The octupole polarizability of Hulthén's screened hydrogen atom (screening 1/2), in three dimensions

One particle moves in the 3D continuum with H = −½∇² + V and V = −(1/2)/(exp(r/2) − 1). The positive function ψ = [exp(−3r/4) − exp(−5r/4)]/r solves Hψ = Eψ with E = −9/32, and so is the ground state. For W = r³ P₃(cos θ), bound α = 2⟨Wψ|(H − E)⁻¹|Wψ⟩/⟨ψ|ψ⟩ from both sides, using only averages in ψ. Bounds are rounded outwards. Widths are taken from the printed bounds; other table entries, intermediate steps and diagnostics use unrounded values.

As an exception, percentages come from the printed numbers.

The density ψ² has ⟨r⁴⟩ = 965041/33750, ⟨r⁵⟩ ≈ 109.147, ⟨r⁶⟩ ≈ 481.043, ⟨r⁷⟩ ≈ 2408.71 and ⟨r⁸⟩ ≈ 13528.3. With u = rψ′/ψ, ⟨u²r⁴⟩ ≈ 396.563, ⟨u²r⁵⟩ ≈ 1947.00 and ⟨u²r⁶⟩ ≈ 10730.6, and by parts ⟨2urᵏ⟩ = −(k + 3)⟨rᵏ⟩. The angular factor Y = P₃(cos θ) has mean square 1/7, and −r²∇²Y = 12Y.

For a trial response Fψ, the energy above E is ½⟨|∇F|²⟩, so Hylleraas's principle reads α ≥ ⟨4FW − |∇F|²⟩. With F = f(r)Y this is (1/7)⟨4fr³ − f′² − 12f²/r²⟩. The best multiple of r³ gives Kirkwood's α ≥ (1/7)×962.09²/(6755287/11250) ≈ 220.2. Adding r⁴ gives the matrix [600.470, 2619.54; 2619.54, 13469.2] and source v = (962.087, 4817.43), so f = 0.2766 r³ + 0.3039 r⁴ and α ≥ (1/7)×1729.98 ≈ 247.13.

From above, take any flow J that carries the induced charge, −∇·(ψ²J) = 2ψ²W. Then ⟨4FW − |∇F|²⟩ = ⟨|J|² − |J − ∇F|²⟩, so α ≤ ⟨|J|²⟩ (Thomson's principle), with no need for a gap. For J = aY r̂ + br∇Y, any a(r) fixes 12b = 2r⁴ + ra′ + (2 + 2u)a, and α ≤ (1/7)⟨a² + 12b²⟩. A purely angular flow gives α ≤ (1/21)⟨r⁸⟩ ≈ 644.3. For a = cr², the bound is (1/84)[54113.1 − 2×4810.43c + Bc²], with B = 4×396.563 − 28×(965041/33750) ≈ 785.63. At c ≈ 6.123 it is α ≤ 293.6. Two terms have B = [785.626, 3422.08; 3422.08, 17427.1] and the source 5v, so a = 0.7089 r² + 1.243 r³ and α ≤ 247.19.

With n terms on each side (powers 3, 4, 5, 6, … in f, and one lower in a):
n | ms | α ≥ | α ≤ | width/α
1 | 1 | 220 | 294 | 30%
2 | 2 | 247.139 | 247.187 | 0.019%
3 | 5 | 247.1560 | 247.1583 | 0.00093%
4 | 10 | 247.156617 | 247.156648 | 1.3×10⁻⁵%
6 | 20 | 247.1566200 | 247.1566210 | 4.0×10⁻⁷%

Before rounding, the width is exactly ⟨|J − ∇F|²⟩. The flow accounts for 63% of it at n = 1 and 63% at n = 2. Kirkwood's value, 220.211, is 11% too low. Read backwards with the last row, Unsöld's α ≤ 2⟨W²⟩/Δ limits the gap Δ from E to this channel's spectrum to at most 0.5561, which says less than the continuum's threshold, 9/32 above E.